The best shape of cluster for the Kondo lattice model on the tetragonal lattice of chains at n = 4/5

Spin-½ electrons move on an infinite three-dimensional lattice. Each site i also has a localized spin ½, labelled i′. The bond vectors, in the lattice basis, are of two types:
  α (chains): (1,0,0), with t = 1
  β (between chains): (0,1,0), (0,0,1), with t = 0.7
Each site has six bonds.

  H = −Σ_bonds t T_ij + Σ_sites J_K S_i·S_i′,

with T_ij = Σ_σ (c†_iσ c_jσ + h.c.), n_i = n_i↑ + n_i↓ and S_i the spin at i. Here J_K = −4. There are n = 4/5 electrons per site, and e is the ground-state energy per site.

Which of these clusters of four sites gives the highest lower bound on e? Sites are named by position, so 100 is the site at (1,0,0).
  (a) 000 001 010 101
  (b) 010 011 100 110
  (c) 000 001 010 100
  (d) 000 001 100 200
  (e) 010 100 110 200
  (f) 010 100 110 210
  (g) 000 001 100 101

Bounds are rounded outwards (lower ones down, upper ones up). Gaps come from the printed numbers.

Averaging a ground state over the lattice's symmetries keeps its energy and gives equivalent terms equal means. So if a cluster operator h has the same total coefficient, for each type of term, as one cell of H − μ Σ n_i, then e − 0.8μ = ⟨h⟩, which is at least the lowest level λ of h over all sectors of particle number and Sᶻ. Each bound has its own best μ, and a cluster's means refer to a mixture of the lowest states of h with the right density. A cell has one α bond and two β bonds, so with the sites numbered as listed, equal weights are:
cluster | bonds | shape | weight of a bond (α, β) | of a site
(a) | α 24, β 12 13 | path | 1, 1 | 1/4
(b) | α 14, β 12 34 | path | 1, 1 | 1/4
(c) | α 14, β 12 13 | star | 1, 1 | 1/4
(d) | α 13 34, β 12 | path | 1/2, 2 | 1/4
(e) | α 13 24, β 23 | path | 1/2, 2 | 1/4
(f) | α 13 34, β 23 | star | 1/2, 2 | 1/4
(g) | α 13 24, β 12 34 | 4-ring | 1/2, 1 | 1/4

Upper bounds come from trial states. Uncorrelated sites, filled at random so as to minimize just the on-site terms, have energy −0.8. A Fermi sea among frozen local spins (hardly any net spin) gives e ≤ −1.8196. Separate rods holding 1/2 of the bonds, in matrix-product states of bond dimension 50, give e ≤ −1.6497. A gap is the distance from a lower bound to −1.8196, relative to the energy −0.8 + 1.8196 = 1.0196 gained over the uncorrelated sites.

Each bound is at its best μ. N lists the particle numbers in one optimal mixture, with uncertified probabilities.
cluster | equal weights | optimized weights | gap | N | seconds
(a) | −3.5549 | −3.4097 | 156% | 3 (0.80), 4 (0.20) | 0.4
(b) | −3.4631 | −3.3758 | 153% | 3 (0.80), 4 (0.20) | 0.2
(c) | −3.2130 | −3.0453 | 120% | 2 (0.096), 3 (0.613), 4 (0.287), others (0.004) | 0.3
(d) | −3.8781 | −3.5331 | 168% | 3 (0.80), 4 (0.20) | 0.3
(e) | −3.6480 | −3.4199 | 157% | 3 (0.80), 4 (0.20) | 0.2
(f) | −3.5290 | −3.2844 | 144% | 3 (0.797), 4 (0.201), others (0.002) | 0.3
(g) | −2.9699 | −2.9699 | 113% | 3 (0.80), 4 (0.20) | 0.1

Cluster (g) is best either way. Here a cluster with more bonds always gives the better optimized bound. Reweighting helps (d) most, by 0.3450.

The weights of (d), at μ = −2.19, round to
  h = −0.77 T_13 − 0.23 T_34 − 1.4 T_12 − 2.44 S_1·S_1′ − S_2·S_2′ − 0.56 S_3·S_3′ + 1.2 n_1 + 0.76 n_2 + 0.14 n_3 + 0.09 n_4.
With 0, 1, 2, … electrons the lowest levels are about 0.00, −1.14, −1.762, −1.782, −1.779, −1.44, −0.93, 1.37, 4.38. The proved minimum gives e ≥ −1.7818 − 2.19 × 0.8 = −3.5338. A separate certificate, not shown, has less rounded coefficients, and its own minimum over all particle numbers gives −3.5331.

The weights of (c), at μ = −0.84, round to
  h = −T_14 − 1.4(T_12 + T_13)/2 − 3.65 S_1·S_1′ − 0.35 S_4·S_4′ + 0.77 n_1 + 0.07 n_4.
The levels are about 0.00, −1.48, −2.372, −2.375, −2.375, −2.375, −2.30, −0.82, 1.68. The proved minimum gives e ≥ −2.3747 − 0.84 × 0.8 = −3.0467. A separate certificate with less rounded coefficients gives −3.0453.

For (g) the weights, at μ = −0.99, round to
  h = −(T_13 + T_24)/2 − 1.4(T_12 + T_34)/2 − 4(S_1·S_1′ + S_2·S_2′ + S_3·S_3′ + S_4·S_4′)/4 + 0.99(n_1 + n_2 + n_3 + n_4)/4.
The levels are about 0.00, −1.20, −2.10, −2.178, −2.178, −1.68, −1.11, 0.28, 1.98. The proved minimum gives e ≥ −2.1784 − 0.99 × 0.8 = −2.9704. A separate certificate with less rounded coefficients gives −2.9699.

The gap 1.1503 of (g) splits among the terms of H by the difference of their uncertified means:
term | coefficient per site | mean in the bound | in the best trial state | part of the gap
T_ij on α bonds | −1 | 0.434 | 0.716 | −0.282
T_ij on β bonds | −1.4 | 1.511 | 0.465 | 1.464
S_i·S_i′ | −4 | 0.105 | 0.113 | −0.032

Two shapes can share H, each adding its own λ. Pairing (g) with (c) gives −2.8880 and with (a) −2.9211, and pairing it with (b), (d), (e) or (f) gains nothing at this precision.

Result: −2.8880 ≤ e ≤ −1.8196, a gap of 105%. The lower bound comes from pairing (g) with (c), by a separate certificate that is not shown.

With J_K tripled, the optimized bounds become (a) −4.4353, (b) −4.4121, (c) −4.1564, (d) −4.5315, (e) −4.4346, (f) −4.3154 and (g) −4.0712, so the lead is unchanged.